Twelve spin-polarized electrons on Haldane's sphere at 2l = 18 with Coulomb repulsion

N = 12 spin-polarized electrons share the 19 orbitals of one Landau level on a sphere, a finite shell with l = 9. That is one flux quantum above the value 2l = (5/3) N − 3 of the Read–Rezayi ν = 3/5 state. With n_m the number of pairs of angular momentum 2l − m (m odd), and Haldane's pseudopotentials V_m as coefficients,
H = 0.4723 n₁ + 0.3037 n₃ + 0.2464 n₅ + 0.2166 n₇ + 0.1984 n₉ + 0.1867 n₁₁ + 0.179 n₁₃ + 0.1742 n₁₅ + 0.1717 n₁₇.
These are the rounded values for 1/r (in units of e²/εℓ) in the n = 0 Landau level, with r the chord in magnetic lengths ℓ and radius √9. There is no neutralizing background. Bound the ground-state energy E.

Bounds are rounded outwards (lower ones down, upper ones up), and the certificate's constant down. Gaps come from the printed numbers, and the shares of the excess are rounded to sum to 100%.

The 9 numbers n_m ≥ 0 sum to 66. Spread evenly over the pair states they give 18.470, the mean energy of all 50,388 states. The occupations 0111111000001111110 of the L_z orbitals give E ≤ 17.946. An unrestricted determinant (70 ms) gives E ≤ 17.857. The best vector in 1,656 occupation states (90 ms) gives E ≤ 17.654. Gaps to the best upper bound are given as shares of the 0.816 gained below that mean.

Minimizing ⟨H⟩ over mean n_m, under conditions that every state obeys, bounds E from below. The rank-k density multipole has the square G_k = 12 + 2 Σ R_k(m) n_m ≥ 0, where the 6j symbol in R_k(m) = 19(−1)^m{9 9 18−m; 9 9 k} makes it a polynomial in x = (18 − m)(19 − m)/180 − 1: R₁ = x, R₂ = (180 x² + x − 60)/119. The seven holes form h_m = n_m − (5/19) w_m ≥ 0 pairs in a channel of w_m states, so n₁ ≥ 175/19, n₃ ≥ 155/19, n₅ ≥ 135/19 and so on.
With G₁ alone, the minimum 15.540 has n₅ = 41.76 and n₇ = 24.24, where R₁ ≈ 0.011, −0.267 and G₁ = 0. Dually, with rounded multipliers, every V_m ≥ 0.2452 + 0.1073 R₁, and Σ R_k n_m ≥ −6, so E ≥ 66·0.2452 − 6·0.1073 ≥ 15.539.
With G₁ and G₂ alone, the minimum 16.654 has n₃ ≈ 26.93, n₅ = 686/29 and n₁₇ = 262/17, where R₂ ≈ −0.333, −0.504, 0.967 and G₁ = G₂ = 0. Dually, again with rounded multipliers, every V_m ≥ 0.2706 + 0.1505 R₁ + 0.0516 R₂, so E ≥ 66·0.2706 − 6·0.2021 ≥ 16.647.
With G₁, …, G₃ alone, the minimum 17.237 has n₁ = 203/55, n₃ ≈ 32.30, n₉ = 7 and n₁₁ ≈ 23.01, where R₃ ≈ −0.177, −0.424, 0.445, 0.228 and G₁ = G₂ = G₃ = 0.
With G₁, …, G₄ alone, the minimum 17.369 has n₁ ≈ 5.42, n₃ ≈ 27.99, n₉ ≈ 26.28, n₁₁ ≈ 0.877 and n₁₇ ≈ 5.44, where R₄ ≈ −0.422, −0.029, −0.280, −0.432, 0.889 and G₁ = G₂ = G₃ = G₄ = 0.
Each row gives the bound, and the multipole that its minimum violates most, both from unrounded n_m.
conditions | E ≥ | gap | worst multipole | time
G_k, k ≤ 1 | 15.540 | 259% | G₂ = −49 | <1 ms
G_k, k ≤ 2 | 16.654 | 123% | G₃ = −41 | <1 ms
G_k, k ≤ 3 | 17.237 | 51% | G₄ = −17 | <1 ms
G_k, k ≤ 4 | 17.369 | 35% | G₁₁ = −14 | <1 ms
G_k, k ≤ 5 | 17.369 | 35% | G₁₁ = −14 | <1 ms
G_k, k ≤ 6 | 17.369 | 35% | G₁₁ = −14 | <1 ms
G_k, k ≤ 8 | 17.387 | 33% | G₉ = −11 | 1 ms
G_k, k ≤ 10 | 17.412 | 30% | G₁₁ = −6.6 | 2 ms
G_k, k ≤ 12 | 17.454 | 25% | all ≥ 0 | 2 ms
all G_k, holes | 17.605 | 6.0% | all ≥ 0 | 4 ms
Onsager's choice, subtracting the potential's own multipole expansion, gives 16.219 (gap 176%).

A rounded certificate for the full linear program subtracts
0.0793 G₁ + 0.0324 G₂ + 0.0073 G₃ + 0.0009 G₁₁ + 0.0013 G₁₂ + 0.069 h₁ + 0.0007 h₉ + 0.0006 h₁₇
from H, leaving the constant −0.81490 and pair energies ≥ 0.27903. So E ≥ 66·0.27903 − 0.81490 ≥ 17.601. The best trial state's excess of 0.053 over that sits, by unrounded values, in G₃ (41%), G₂ (32%), G₁₂ (9%), G₁₁ (5%) and h₉ (3%), with the other 10% in smaller terms. The unrounded certificate, which isn't printed, proves the stronger 17.605.

For cubic O, O†O + OO† has no three-body part, so it constrains the n_m too. Its positivity for O = a†a†a† (T1: 23 blocks up to 3×3, 20 ms) gives 17.606 (gap 5.9%). Adding O = a†a†a (T2: 27 blocks up to 9×9, 60 ms) gives 17.642 (gap 1.5%). In all, 17.642 ≤ E ≤ 17.654, with the lower bound from the run with T2, whose own certificate isn't printed.

The mean n_m at each optimum, and the structure factor from all the unrounded n_m (uncertified):
m | x | spread evenly | linear program | + T1, T2 | best trial
1 | 0.70 | 13.51 | 9.21 | 9.21 | 9.22
3 | 0.33 | 11.96 | 12.55 | 14.68 | 15.12
5 | 0.01 | 10.42 | 17.23 | 12.11 | 11.30
7 | −0.27 | 8.88 | 6.72 | 8.76 | 8.60
9 | −0.50 | 7.33 | 5.00 | 6.79 | 7.23
11 | −0.69 | 5.79 | 4.96 | 5.60 | 5.97
13 | −0.83 | 4.25 | 5.69 | 4.49 | 4.50
15 | −0.93 | 2.70 | 3.85 | 3.02 | 2.85
17 | −0.99 | 1.16 | 0.79 | 1.35 | 1.20
G_k/12 for k = 1, …, 12, linear program: 0, 0, 0, 1.23, 1.07, 0.05, 0.55, 0.64, 0.79, 0.29, 0, 0.
+ T1, T2: 0.00, 0.03, 0.19, 0.87, 0.88, 0.69, 0.55, 0.43, 0.33, 0.27, 0.24, 0.27.
Best trial: 0.00, 0.04, 0.24, 0.73, 0.94, 0.75, 0.54, 0.38, 0.29, 0.25, 0.26, 0.30.

Adding ⟨H⟩ ≤ 17.654 and extremizing each quantity proves that every ground state has 9.21 ≤ ⟨n₁⟩ ≤ 9.37, 14.17 ≤ ⟨n₃⟩ ≤ 15.40, 7.66 ≤ ⟨G₅⟩ ≤ 14.43 and G₁ ≤ 0.156. As L(L + 1) = 90 G₁, its angular momentum is L ≤ 3, out of a possible 42.